CH⁶⁺ at a bond length of 0.2: from a local energy fitted at a few configurations to a proof

An electron moves around two fixed nuclei on the z axis: A, of charge 6, at z = −0.1, and B, of charge 1, at z = 0.1. Its distances are a from A and b from B. E is the ground-state energy. In atomic units, without the constant Coulomb energy between A and B,
  H = −∇²/2 + V, with V = −6/a − 1/b.
A large variational calculation gives E ≈ −22.1655 (computed), and the continuum starts at 0. The task is to prove a lower bound without a basis set.

The configurations are |a − b| ≤ 0.2 ≤ a + b. Let c = (a² + b² − 0.04)/(2ab), the cosine of the angle between the directions to A and B. The lowest state is unique and has no nodes, so it is a function of a and b. With Δ = ∇²,
  |∇a|² = 1, |∇b|² = 1, ∇a·∇b = c, Δa = 2/a, Δb = 2/b.

The local energy of φ = exp(−S) is
  W = Hφ/φ = V + ΔS/2 − |∇S|²/2.
For any state ψ of this form, integration by parts gives ⟨ψ|H − W|ψ⟩ = ∫|∇ψ − ψ∇φ/φ|²/2 ≥ 0, so E ≥ inf W (Barta's inequality). Here S must be finite inside the region. It may have cusps, but no kink across a surface, which would add a delta function to W. It is easy to choose the coefficients that maximize the lowest W on a sample of configurations, but that proves nothing, since the optimum tends to push W down wherever it is not sampled. So minimize W numerically to find a counterexample, a simple configuration where W is lower, add it to the sample, and optimize again. The coefficients are rounded one at a time, optimizing the rest again. Rounding can lower W a little. The final bound is a round number just below inf W, and its gap to E comes from the printed numbers. Where W can diverge, the constraint is that its leading coefficient is not negative. Limits are for ε → 0⁺.

Take S = αa + βb + γ ln(1.2 − a + b) + δ ln(a + b) + η ln(0.3 − a + b), for which
  ∂S/∂a = α − η/(0.3 − a + b) − γ/(1.2 − a + b) + δ/(a + b),
  ∂S/∂b = β + η/(0.3 − a + b) + γ/(1.2 − a + b) + δ/(a + b),
  ΔS = 2α/a + 2β/b − 2η/(a(0.3 − a + b)) + 2η/(b(0.3 − a + b)) − 2η/(0.3 − a + b)² + 2ηc/(0.3 − a + b)² − 2γ/(a(1.2 − a + b)) + 2γ/(b(1.2 − a + b)) − 2γ/(1.2 − a + b)² + 2γc/(1.2 − a + b)² + 2δ/(a(a + b)) + 2δ/(b(a + b)) − 2δ/(a + b)² − 2δc/(a + b)².
The last three terms of S were picked by scanning about 35 simple ones, with constants sized from the variational wave function. That scan already optimized S over all configurations, and proved E ≥ −22.244 with
  S = 7.41a − 0.817b + 1.77 ln(1.2 − a + b) − 0.019 ln(a + b) + 0.02 ln(0.3 − a + b).
Here the coefficients are found again from a sample, and the known optimum's gap to E sets how finely to round, and when to stop.

Begin with a sample of typical configurations, drawn at random from the variational wave function and moved to the nearest points of a coarse grid:
  a = 0.2, b = 0.2 (in the midplane): W ≈ −35 + 5α + 5β − 0.34722γ + 15.625δ − 5.5556η − (0.70711α + 0.35355β − 0.29463γ + 2.6517δ − 1.1785η)² − (0.61237β + 0.51031γ + 1.5309δ + 2.0412η)²
  a = 0.45, b = 0.55 (on the side of A): W ≈ −15.1515 + 2.22222α + 1.81818β − 0.346662γ + 2.10101δ − 1.38889η − (0.707107α + 0.664252β − 0.0329654γ + 1.37136δ − 0.107137η)² − (0.242424β + 0.18648γ + 0.242424δ + 0.606061η)²
  a = 0.02, b = 0.18 (between A and B, on the side of A): W ≈ −305.5556 + 50α + 5.555556β − 33.76105γ + 277.7778δ − 106.0702η − (0.7071068α − 0.7071068β − 1.039863γ − 3.074377η)²
  a = 0.4, b = 0.6 (on the axis, on the side of A): W = −α²/2 − αβ − 2αδ − β²/2 − 2βδ − 2δ² + 5α/2 + 5β/3 − 25γ/42 + 13δ/6 − 5η/3 − 50/3
  a = 0.5, b = 0.5 (in the midplane): W = −0.5α² − 0.92αβ + αγ/15 − 1.92αδ + 4αη/15 − 0.5β² − βγ/15 − 1.92βδ − 4βη/15 − γ²/18 − 4γη/9 − 1.92δ² − 8η²/9 + 2α + 2β − γ/18 + 2.08δ − 8η/9 − 14
  a = 0.22, b = 0.38 (on the side of A): W ≈ −29.9043 + 4.54545α + 2.63158β − 1.45383γ + 6.6454δ − 4.56761η − (0.707107α + 0.646208β − 0.0447788γ + 2.25552δ − 0.132389η)² − (0.287081β + 0.211089γ + 0.478469δ + 0.62409η)²
  a = 0.3, b = 0.3 (in the midplane): W ≈ −23.333 + 3.3333α + 3.3333β − 0.15432γ + 6.1728δ − 2.4691η − (0.70711α + 0.54997β − 0.13095γ + 2.0951δ − 0.52378η)² − (0.44444β + 0.37037γ + 0.74074δ + 1.4815η)²
  a = 0.3, b = 0.1 (on the axis, on the side of B): W = −α²/2 − αβ − 5αδ − β²/2 − 5βδ − 25δ²/2 + 10α/3 + 10β + 20γ/3 + 125δ/6 + 200η/3 − 30
The last two were added one at a time, because the fits to smaller samples lost too much in rounding.

Round 1. The best coefficients for the sample are about η = 1.34, δ = 0.037, γ = −39.8, β = 27.448 and α = −21.459, and the lowest W in it is then −21.413. That is above the computed E, so W must be lower somewhere else.
A counterexample is a = ε, b = 0.2 + ε (at A), where
  εW → α − 5γ/7 + 5δ − 2η − 6.
With these coefficients that is −1.5, so W → −∞. Add it to the sample.

Round 2. The best coefficients for the sample are about η = 0.022, δ = −0.0195, γ = 1.53, β = −0.651 and α = 7.235, and the lowest W in it is then −22.182.
A counterexample is a = 0.195, b = 0.005 (between A and B, on the side of B), where
  W ≈ −230.77 + 5.1282α + 200β + 190.98γ + 1025.6δ + 1606.3η − (0.70711α − 0.70711β − 1.4002γ − 12.856η)².
With these coefficients that is −26.26. Add it to the sample.

Round 3. The best coefficients for the sample are about η = 0.026, δ = −0.0194, γ = 1.5, β = −0.6352 and α = 7.2205, and the lowest W in it is then −22.188.
A counterexample is a = 0.185, b = 0.015 (between A and B, on the side of B), where
  W ≈ −99.099 + 5.4054α + 66.667β + 57.592γ + 360.36δ + 352.9η − (0.70711α − 0.70711β − 1.373γ − 10.879η)².
With these coefficients that is −24.16. Add it to the sample.

Round 4. The best coefficients for the sample are about η = 0.014, δ = −0.014, γ = 1.75, β = −0.798 and α = 7.349, and the lowest W in it is then −22.199.
A counterexample is a = 0.1, b = 0.3 (on the axis, on the side of A), where
  W = −α²/2 − αβ − 5αδ − β²/2 − 5βδ − 25δ²/2 + 10α + 10β/3 − 100γ/21 + 125δ/6 − 40η/3 − 190/3.
With these coefficients that is −22.317. Add it to the sample.

Round 5. The best coefficients for the sample are about η = 0.035, δ = −0.0193, γ = 1.45, β = −0.6146 and α = 7.2024, and the lowest W in it is then −22.200.
A counterexample is a = 0.17, b = 0.03 (between A and B, on the side of B), where
  W ≈ −68.6275 + 5.88235α + 33.3333β + 24.1172γ + 196.078δ + 93.4436η − (0.707107α − 0.707107β − 1.33416γ − 8.83883η)².
With these coefficients that is −23.073. Add it to the sample.

Round 6. The best coefficients for the sample are about η = 0.012, δ = −0.017, γ = 1.86, β = −0.874 and α = 7.447, and the lowest W in it is then −22.203.
A counterexample is a = 0.3, b = 0.14 (on the side of B), where
  W ≈ −27.1429 + 3.33333α + 7.14286β + 3.50451γ + 14.3644δ + 18.4645η − (0.707107α + 0.585888β − 0.116556γ + 2.93863δ − 0.865845η)² − (0.395897β + 0.380671γ + 0.899767δ + 2.82784η)².
With these coefficients that is −22.252. Add it to the sample.

Round 7. The best coefficients for the sample are about η = 0.004, δ = −0.019, γ = 2.07, β = −1.013 and α = 7.6, and the lowest W in it is then −22.205.
A counterexample is a = 0.05, b = 0.15 (between A and B, on the side of A), where
  W ≈ −126.667 + 20α + 6.66667β − 11.4398γ + 133.333δ − 45.8333η − (0.707107α − 0.707107β − 1.08786γ − 3.53553η)².
With these coefficients that is −22.442. Add it to the sample.

Round 8. The best coefficients for the sample are about η = 0.025, δ = −0.0177, γ = 1.69, β = −0.7725 and α = 7.352, and the lowest W in it is then −22.209.
A counterexample is a = 0.16, b = 0.04 (between A and B, on the side of B), where
  W ≈ −62.5 + 6.25α + 25β + 15.6464γ + 156.25δ + 42.4383η − (0.707107α − 0.707107β − 1.30946γ − 7.85674η)².
With these coefficients that is −22.250. Add it to the sample.

Round 9. The best coefficients for the sample are about η = 0.023, δ = −0.0175, γ = 1.72, β = −0.791 and α = 7.3683, and the lowest W in it is then −22.209.
A counterexample is a = 0.14, b = 0.28 (on the side of A), where
  W ≈ −46.4286 + 7.14286α + 3.57143β − 2.81016γ + 15.6474δ − 9.46091η − (0.707107α + 0.523115β − 0.137308γ + 2.9291δ − 0.418164η)² − (0.475764β + 0.355047γ + 1.13277δ + 1.08128η)².
With these coefficients that is −22.249. Add it to the sample.

Round 10. The best coefficients for the sample are about η = 0.018, δ = −0.0194, γ = 1.81, β = −0.843 and α = 7.441, and the lowest W in it is then −22.228.
A counterexample is a = 0.33, b = 0.2 (on the side of B), where
  W ≈ −23.1818 + 3.0303α + 5β + 1.68799γ + 8.65454δ + 5.53109η − (0.707107α + 0.583363β − 0.115648γ + 2.43485δ − 0.727904η)² − (0.399609β + 0.373467γ + 0.75398δ + 2.35064η)².
With these coefficients that is −22.247. Add it to the sample.

Round 11. The best coefficients for the sample are about η = 0.042, δ = −0.0195, γ = 1.54, β = −0.69 and α = 7.288, and the lowest W in it is then −22.233.
A counterexample is a = 0.15, b = 0.05 (between A and B, on the side of B), where
  W ≈ −60 + 6.66667α + 20β + 10.4683γ + 133.333δ + 16.6667η − (0.707107α − 0.707107β − 1.28565γ − 7.07107η)².
With these coefficients that is −22.311. Add it to the sample.

Round 12. The best coefficients for the sample are about η = 0.035, δ = −0.0194, γ = 1.63, β = −0.742 and α = 7.34, and the lowest W in it is then −22.234.
A counterexample is a = 0.2, b = 0.32 (on the side of A), where
  W ≈ −33.125 + 5α + 3.125β − 1.5352γ + 8.9682δ − 5.5981η − (0.70711α + 0.56569β − 0.10714γ + 2.4477δ − 0.33672η)² − (0.42426β + 0.32141γ + 0.81589δ + 1.0102η)².
With these coefficients that is −22.248. Add it to the sample.

Round 13. The best coefficients for the sample are about η = 0.02, δ = −0.019, γ = 1.75, β = −0.8 and α = 7.391, and the lowest W in it is then −22.239.
A counterexample is a = 0.03, b = 0.17 (between A and B, on the side of A), where
  W ≈ −205.882 + 33.3333α + 5.88235β − 21.5996γ + 196.078δ − 72.7192η − (0.707107α − 0.707107β − 1.05538γ − 3.21412η)².
With these coefficients that is −22.261. Add it to the sample.

Round 14. The best coefficients for the sample are about η = 0.02, δ = −0.018, γ = 1.8, β = −0.8489 and α = 7.432, and the lowest W in it is then −22.238.
A counterexample is a = 0.28, b = 0.16 (on the side of B), where
  W ≈ −27.6786 + 3.57143α + 6.25β + 2.2352γ + 13.4666δ + 6.06261η − (0.707107α + 0.505076β − 0.187065γ + 2.75496δ − 1.12239η)² − (0.494872β + 0.458214γ + 1.12471δ + 2.74929η)².
With these coefficients that is −22.248. Add it to the sample.

Round 15. The best coefficients for the sample are about η = 0.018, δ = −0.0185, γ = 1.8, β = −0.839 and α = 7.4257, and the lowest W in it is then −22.239.
No configuration is much lower now. With S = 7.4257a − 0.839b + 1.8 ln(1.2 − a + b) − 0.0185 ln(a + b) + 0.018 ln(0.3 − a + b), the inequality W ≥ −22.247, with its denominators cleared, was verified rigorously for all configurations by Bernstein subdivision. That proves E ≥ −22.247, which leaves a gap of 0.082 to the computed E. This bound is worse than the −22.244 that the scan had already proved. Without rounding, the lowest W in the sample could reach −22.237 (computed). So no coefficients can give more than about that, and the rest of the gap needs more terms.